Sobolev-type inequalities for a quartic potential on the line

(a) A particle on the line has H = −d²/dx² + V with V = x⁴/4 + 2x² + |x|/2 (ħ²/2m = 1). E₀ is its lowest energy. Bound E₀ from below by integrals over the classically allowed region.
(b) As in (a), with V = x⁴ + 2x² + |x|/2.
(c) As in (a), with V = 9x⁴ + 2x² + |x|/2.

Bounds are rounded outwards (lower ones down, upper ones up), and integrals are rounded up. Gaps and percentages come from the rounded numbers as printed.

(a) The ground state has no node, so work among even states. By symmetry all formulas are written for x > 0.

On the line, a well −v binds with energy at most κ², where κ^(2p − 1) = Cₚ∫vᵖ, C₁ = 1/2, C₂ = 3/16 and C₃ = 5/36 (Keller's sharp form of Sobolev's inequality). V increases, so with μ = V(R) it is at least μ − v, where v = μ − V on |x| < R and 0 elsewhere.

With x = Rs, μ − V = a(1 − s⁴) + b(1 − s²) + k(1 − s), where a = R⁴/4, b = 2R² and k = R/2. With Iₚ = ∫vᵖ over (0, R), E₀ ≥ μ − (2CₚIₚ)^(2/(2p − 1)).

I₁ = R(4a/5 + 2b/3 + k/2) = R⁵/5 + 4R³/3 + R²/4. At R = 0.7, with each term rounded up, that is at most 0.0337 + 0.4574 + 0.1225 = 0.6136, so E₀ ≥ (1/4)·0.7⁴ + 2·0.7² + (1/2)·0.7 − (0.6136)² > 1.0135.

I₂ = R(32a²/45 + 128ab/105 + 14ak/15 + 8b²/15 + 5bk/6 + k²/3) = 2R⁹/45 + 64R⁷/105 + 7R⁶/60 + 32R⁵/15 + 5R⁴/6 + R³/12. At R = 1.2, with each term rounded up, that is at most 0.23 + 2.185 + 0.349 + 5.309 + 1.728 + 0.144 = 9.945, so E₀ ≥ (1/4)·1.2⁴ + 2·1.2² + (1/2)·1.2 − ((3/8)·9.945)^(2/3) > 1.5935.

I₃ = R(128a³/195 + 1984a²b/1155 + 4a²k/3 + 32ab²/21 + 337abk/140 + 34ak²/35 + 16b³/35 + 11b²k/10 + 9bk²/10 + k³/4) = 2R¹³/195 + 248R¹¹/1155 + R¹⁰/24 + 32R⁹/21 + 337R⁸/560 + 1041R⁷/280 + 11R⁶/5 + 9R⁵/20 + R⁴/32. At R = 1.4, with each term rounded up, that is at most 0.9 + 8.7 + 1.3 + 31.5 + 8.9 + 39.2 + 16.6 + 2.5 + 0.2 = 109.8, so E₀ ≥ (1/4)·1.4⁴ + 2·1.4² + (1/2)·1.4 − ((5/18)·109.8)^(2/5) > 1.6564.

Upper bound. The mean energy of any trial state is at least E₀. The state ψ = e^(−a²x²/2) has ⟨xⁿ⁺²⟩/⟨xⁿ⟩ = (n + 1)/(2a²) and ⟨x⟩ = 1/(√π·a), and kinetic energy a²/2. So ⟨H⟩ = a²/2 + 3/(16a⁴) + 1/a² + 1/(2√π·a), which has a minimum near a = 1.30, and a = 13/10 gives E₀ ≤ 169/200 + 1875/28561 + 100/169 + 5/(13√π) < 1.7194.

So 1.6564 ≤ E₀ ≤ 1.7194, a gap of 3.7% of the zero-point energy. Numerically (uncertified) E₀ ≈ 1.71899. On the same scale the lower bounds 1.0135, 1.5935 and 1.6564 miss it by 41%, 7.3% and 3.6%, and the upper by 0.024%.

(b) With x = Rs, μ − V = a(1 − s⁴) + b(1 − s²) + k(1 − s), where a = R⁴, b = 2R² and k = R/2.

I₁ = R(4a/5 + 2b/3 + k/2) = 4R⁵/5 + 4R³/3 + R²/4. At R = 0.7, with each term rounded up, that is at most 0.1345 + 0.4574 + 0.1225 = 0.7144, so E₀ ≥ 0.7⁴ + 2·0.7² + (1/2)·0.7 − (0.7144)² > 1.059.

I₂ = R(32a²/45 + 128ab/105 + 14ak/15 + 8b²/15 + 5bk/6 + k²/3) = 32R⁹/45 + 256R⁷/105 + 7R⁶/15 + 32R⁵/15 + 5R⁴/6 + R³/12. At R = 1.1, with each term rounded up, that is at most 1.68 + 4.76 + 0.83 + 3.44 + 1.23 + 0.12 = 12.06, so E₀ ≥ 1.1⁴ + 2·1.1² + (1/2)·1.1 − ((3/8)·12.06)^(2/3) > 1.699.

I₃ = R(128a³/195 + 1984a²b/1155 + 4a²k/3 + 32ab²/21 + 337abk/140 + 34ak²/35 + 16b³/35 + 11b²k/10 + 9bk²/10 + k³/4) = 128R¹³/195 + 3968R¹¹/1155 + 2R¹⁰/3 + 128R⁹/21 + 337R⁸/140 + 39R⁷/10 + 11R⁶/5 + 9R⁵/20 + R⁴/32. At R = 1.3, with each term rounded up, that is at most 19.9 + 61.6 + 9.2 + 64.7 + 19.7 + 24.5 + 10.7 + 1.7 + 0.1 = 212.1, so E₀ ≥ 1.3⁴ + 2·1.3² + (1/2)·1.3 − ((5/18)·212.1)^(2/5) > 1.779.

Upper bound. The state ψ = e^(−a²x²/2) has ⟨xⁿ⁺²⟩/⟨xⁿ⟩ = (n + 1)/(2a²) and ⟨x⟩ = 1/(√π·a), and kinetic energy a²/2. So ⟨H⟩ = a²/2 + 3/(4a⁴) + 1/a² + 1/(2√π·a), which has a minimum near a = 1.41, and a = 7/5 gives E₀ ≤ 49/50 + 1875/9604 + 25/49 + 5/(14√π) < 1.887.

So 1.779 ≤ E₀ ≤ 1.887, a gap of 5.7% of the zero-point energy. Numerically (uncertified) E₀ ≈ 1.8830. On the same scale the lower bounds 1.059, 1.699 and 1.779 miss it by 44%, 9.8% and 5.5%, and the upper by 0.21%.

(c) With x = Rs, μ − V = a(1 − s⁴) + b(1 − s²) + k(1 − s), where a = 9R⁴, b = 2R² and k = R/2.

I₁ = R(4a/5 + 2b/3 + k/2) = 36R⁵/5 + 4R³/3 + R²/4. At R = 0.6, with each term rounded up, that is at most 0.5599 + 0.288 + 0.09 = 0.9379, so E₀ ≥ 9·0.6⁴ + 2·0.6² + (1/2)·0.6 − (0.9379)² > 1.306.

I₂ = R(32a²/45 + 128ab/105 + 14ak/15 + 8b²/15 + 5bk/6 + k²/3) = 288R⁹/5 + 768R⁷/35 + 21R⁶/5 + 32R⁵/15 + 5R⁴/6 + R³/12. At R = 0.8, with each term rounded up, that is at most 7.74 + 4.61 + 1.11 + 0.7 + 0.35 + 0.05 = 14.56, so E₀ ≥ 9·0.8⁴ + 2·0.8² + (1/2)·0.8 − ((3/8)·14.56)^(2/3) > 2.265.

I₃ = R(128a³/195 + 1984a²b/1155 + 4a²k/3 + 32ab²/21 + 337abk/140 + 34ak²/35 + 16b³/35 + 11b²k/10 + 9bk²/10 + k³/4) = 31104R¹³/65 + 107136R¹¹/385 + 54R¹⁰ + 384R⁹/7 + 3033R⁸/140 + 409R⁷/70 + 11R⁶/5 + 9R⁵/20 + R⁴/32. At R = 0.95, with each term rounded up, that is at most 245.7 + 158.3 + 32.4 + 34.6 + 14.4 + 4.1 + 1.7 + 0.4 + 0.1 = 491.7, so E₀ ≥ 9·0.95⁴ + 2·0.95² + (1/2)·0.95 − ((5/18)·491.7)^(2/5) > 2.462.

Upper bound. The state ψ = e^(−a²x²/2) has ⟨xⁿ⁺²⟩/⟨xⁿ⟩ = (n + 1)/(2a²) and ⟨x⟩ = 1/(√π·a), and kinetic energy a²/2. So ⟨H⟩ = a²/2 + 27/(4a⁴) + 1/a² + 1/(2√π·a), which has a minimum near a = 1.81, and a = 7/4 gives E₀ ≤ 49/32 + 1728/2401 + 16/49 + 2/(7√π) < 2.739.

So 2.462 ≤ E₀ ≤ 2.739, a gap of 10% of the zero-point energy. Numerically (uncertified) E₀ ≈ 2.7002. On the same scale the lower bounds 1.306, 2.265 and 2.462 miss it by 52%, 16% and 8.8%, and the upper by 1.4%.